⁵³Ca in the f7/2–p3/2–p1/2–f5/2 shell model with a surface delta force, spin 1/2

⁵³Ca is modelled as 13 neutrons outside an inert ⁴⁰Ca core, in the finite basis of the orbits 0f7/2, 1p3/2, 1p1/2 and 0f5/2 at ε = 0, 2.1, 4 and 6.5 MeV. They interact only through the surface delta force −4πA δ(Ω₁₂), with all radial integrals set to 1 and A = 0.5 MeV. Bound E, the lowest of the 415 levels with spin I = 1/2.

Bounds are rounded outwards (lower ones down, upper ones up). Gaps come from the printed numbers, and each set of other percentages is rounded to sum to 100%, counting any unlisted rest.

Some diagonal elements of the interaction V, in MeV:
p3/2–p3/2, J = 0, 2: −1.00, −0.20
p3/2–p1/2, J = 1, 2: 0, −0.40
p3/2–f5/2, J = 1…4: 0, −0.17, 0, −0.57
p1/2–p1/2, J = 0: −0.50
p1/2–f5/2, J = 2, 3: −0.60, 0
f5/2–f5/2, J = 0, 2, 4: −1.50, −0.34, −0.14
Between J = 0 pairs in f7/2, p3/2, p1/2, f5/2, V ≈ [−2.00, −1.41, −1.00, −1.73; −1.41, −1.00, −0.71, −1.22; −1.00, −0.71, −0.50, −0.87; −1.73, −1.22, −0.87, −1.50].

Average over all determinants of (f7/2)⁸ (p3/2)⁴ (p1/2)¹. Pair counts times means of the unrounded V are 28·(−0.2857) for f7/2–f7/2, 32·(−0.2500) for f7/2–p3/2, 8·(−0.2500) for f7/2–p1/2, 6·(−0.3333) for p3/2–p3/2 and 4·(−0.2500) for p3/2–p1/2. With Σε = 12.4, this centroid, taken without regard to spin, is −8.60.

H is the sum over 78 pairs of V + (ε₁ + ε₂)/12, whose lowest eigenvalues are at least −4.579 (J = 0), −2.911 (J = 2), −1.553 (J = 4) and −0.424 (J = 6). So E ≥ 78·(−4.579) ≥ −357.17. By Sasaki's bound one pair state holds at most (13 − 1)/2 = 6 pairs, so filling the multiplets gives E ≥ 6·(−4.579) + 30·(−2.911) + 42·(−1.553) ≥ −180.03.

Minimizing ⟨H⟩ over two-body density matrices that obey necessary conditions gives a lower bound. Coupled to good angular momentum, the matrix has 94 entries, with ⟨I²⟩ = 3/4. D, Q and G require ⟨O†O⟩ ≥ 0 for O = aa, a†a† and a†a, and T1 and T2 require ⟨O†O + OO†⟩ ≥ 0 for a†a†a† and a†a†a, in blocks labelled by the rank of O. Where a row's optimum clearly violates a block not yet imposed, one is named.
conditions | blocks, largest size | E ≥ | gap | violated eigenvalue | time
D | 7, 8 | −204.17 | 3886% | G(1): −8.3 | 30 ms
DQ | 14, 8 | −53.26 | 868% | G(1): −2.5 | 60 ms
DG | 15, 13 | −11.22 | 27% | Q(0): −0.21 | 80 ms
DQG | 22, 13 | −10.63 | 15% | T2(7/2): −0.038 | 90 ms
+T1 | 31, 28 | −10.50 | 13% | T2(1/2): −0.019 | 0.3 s
+T2 | 41, 89 | −10.17 | 6.2% | – | 3 s
From above, diagonalization (7,531 states, 0.8 s) gives −9.86. So −10.17 ≤ E ≤ −9.86 MeV, with the lower bound from the +T2 row, whose own certificate isn't printed. Gaps to that upper bound are shares of 5.00 MeV, the depth of V's lowest eigenvalue.

In the trial state, the DQG certificate's squares make up its gap of 0.77 MeV (G 82%, Q 15%, D 3%). Of its 8 G blocks, these matter most. Listed, from unrounded values, are the lowest eigenvalue at the DQ optimum, the MeV lost if the block is dropped, its squares' value in the trial state, and the main transitions in its leading square.
block | eigenvalue | loss | value | transitions
(1) | −2.50 | 2.7 | 0.17 | 71% f5/2→f7/2, 10% f5/2→f5/2, 7% p1/2→p3/2
(3) | −1.82 | 1.0 | 0.23 | 22% f7/2→f7/2, 22% p1/2→f7/2, 17% p3/2→f7/2
(2) | −1.82 | 0.33 | 0.13 | 46% f5/2→f7/2, 25% f5/2→p3/2, 10% p3/2→f7/2
(4) | −1.29 | 0.23 | 0.07 | 68% f5/2→f7/2, 14% p1/2→f7/2, 13% f5/2→p3/2
(5) | −1.29 | 0.024 | 0.03 | 53% p3/2→f7/2, 30% f7/2→f7/2, 15% f7/2→p3/2

The orbits' occupations (uncertified), and the number of pairs in the fullest J = 0 state:
optimum | f7/2 | p3/2 | p1/2 | f5/2 | pairs
DQ | 6.04 | 2.96 | 1.00 | 3.00 | 13.82
DQG | 7.77 | 3.75 | 1.12 | 0.36 | 1.15
+T1 | 7.78 | 3.76 | 1.08 | 0.38 | 1.17
+T2 | 7.80 | 3.75 | 1.08 | 0.37 | 1.18
diagonalization | 7.89 | 3.87 | 1.02 | 0.22 | 1.06

With ⟨H⟩ ≤ −9.86 added, the last rung proves that the lowest state has, on average, 7.50 to 7.97 nucleons in f7/2, 3.32 to 3.96 in p3/2, 0.70 to 1.47 in p1/2 and 0.09 to 0.86 in f5/2.